Bounds on the pair-binding energy of a bow tie in the attractive Hubbard model

The five sites have one orbital each, and the six bonds are 1–2–3, 4–5, 1–3, 1–4 and 1–5. The Hamiltonian is H = −Σ tᵢⱼhᵢⱼ + U Σ nᵢ↑nᵢ↓, where hᵢⱼ = Σσ (c†ᵢσ cⱼσ + h.c.) hops along a bond. The hopping tᵢⱼ is −1.5 on 2–3 and 4–5, and −1 on the other bonds, with U = −3.

E(N) is the lowest energy of this finite lattice model with N electrons and any spin. We bound Δ = E(6) + E(4) − 2E(5).

Bounds are rounded outwards (lower ones down, upper ones up, after a tiny safety margin that can shift even round values). Differences and percentages come from the printed numbers.

The one-electron levels are −1.500 (twice), −1.386, 1.500 and 2.886, so five free electrons leave an open shell, with one in the orbital at −1.386. Site by site, the frontier orbital is (0.82, −0.28, −0.28, −0.28, −0.28) at −1.386.

energy | N = 4 | N = 5 | N = 6 | second difference
free electrons | −6.000 | −7.386 | −8.772 | 0.000
least interaction energy | −6 | −6 | −9 | −3
best determinant found (upper bounds) | −9.413 | −11.053 | −14.206 | −1.513
numerical eigenvector (upper bounds) | −9.940 | −11.532 | −14.765 | −1.641

The numerical eigenvectors have spins 0, 1/2 and 0. To prove Δ < 0, a lower bound on E(5) must exceed the mean of its neighbours' upper bounds, −12.3525. For each N we minimize ⟨H⟩ over moments for which ⟨A†B⟩ is a positive semidefinite matrix and ⟨A†(Σnᵢ − N)⟩ = 0, averaging over the eight permutations of the sites that preserve H, and verify the dual solution in interval arithmetic. For N = 5 every multiplet has a member with total Sᶻ = ½, so that is fixed too. Rung 0 draws A and B from 1, cᵢσ, nᵢ, nᵢ↑nᵢ↓, cᵢ↑cᵢ↓ and the spins Sᵢ, and each later rung adds a family, all together with adjoints, spin-rotated images and i ↔ j.

rung | added | most moments | seconds | E(4) ≥ | E(5) ≥ | E(6) ≥ | Δ ≥ | Δ ≤
0 | – | 39 | 0.1 | −12.001 | −13.387 | −17.773 | −6.710 | 2.069
1 | nᵢ↓cᵢ↑ on the 5 sites | 53 | 0.1 | −10.470 | −11.874 | −14.847 | −2.253 | −0.957
2 | c†ⱼ↓cᵢ↑cᵢ↓ on the 6 bonds | 97 | 0.2 | −10.292 | −11.730 | −14.825 | −2.053 | −1.245
3 | nᵢcⱼ↑ on the 6 bonds | 139 | 0.3 | −9.958 | −11.569 | −14.769 | −1.663 | −1.567
4 | c†c and cc on all 10 pairs (the D, Q and G conditions) | 182 | 0.5 | −9.947 | −11.544 | −14.768 | −1.651 | −1.617
5 | c†ₖ↓cᵢ↑cᵢ↓ on the 4 pairs i, k two bonds apart | 208 | 0.6 | −9.945 | −11.541 | −14.767 | −1.648 | −1.623
6 | nᵢcₖ↑ on the 4 pairs i, k two bonds apart | 222 | 0.7 | −9.943 | −11.540 | −14.767 | −1.646 | −1.625
7 | Sᶻᵢcⱼ↑ + S⁻ᵢcⱼ↓ on the 6 bonds | 288 | 1.0 | −9.941 | −11.534 | −14.766 | −1.643 | −1.637

Rung 1 is the first to prove Δ < 0, so no chemical potential makes N = 5 the ground state. Moving one electron between two separate copies that hold 5 each lowers their total energy by 1.637 to 1.643. Rung 3 shows that the determinants' −1.513 is too high. The last brackets on the three energies are 0.001, 0.002 and 0.001 wide, which makes that on Δ 0.006 wide, or 0.37% of the trial states' |Δ|.

Rung 7 gives these bounds when it is told less about the sector. With only the mean number fixed, it admits an equal mixture of 4 and 6 electrons, so no list of operators could prove Δ < 0.

rung 7 with | E(4) ≥ | E(5) ≥ | E(6) ≥ | Δ ≥ | Δ ≤
no condition on Sᶻ | −9.941 | −12.026 | −14.766 | −1.643 | −0.653
only ⟨Σnᵢ⟩ = N | −9.942 | −12.360 | −14.766 | −1.644 | 0.015

These are some of the last rung's uncertified moments, with the symmetry-averaged trial states' in brackets.

moment | N = 4 | N = 5 | N = 6
⟨n₁⟩ | 0.637 (0.634) | 0.567 (0.558) | 1.445 (1.446)
⟨n₂⟩ | 0.841 (0.841) | 1.108 (1.111) | 1.139 (1.139)
Σ⟨nᵢ↑nᵢ↓⟩ | 1.503 (1.502) | 1.569 (1.568) | 2.191 (2.191)

Around other electron numbers, rung 7 gives:

N | E(N) ≥ | E(N) ≤ | Δ ≥ | trial Δ | Δ ≤
2 | −5.001 | −4.999 | – | – | –
3 | −6.516 | −6.515 | −1.912 | −1.909 | −1.907
4 | −9.941 | −9.940 | 1.830 | 1.833 | 1.835
5 | −11.534 | −11.532 | −1.643 | −1.641 | −1.637
6 | −14.766 | −14.765 | 3.258 | 3.261 | 3.263
7 | −14.738 | −14.737 | −1.033 | −1.031 | −1.029
8 | −15.741 | −15.740 | – | – | –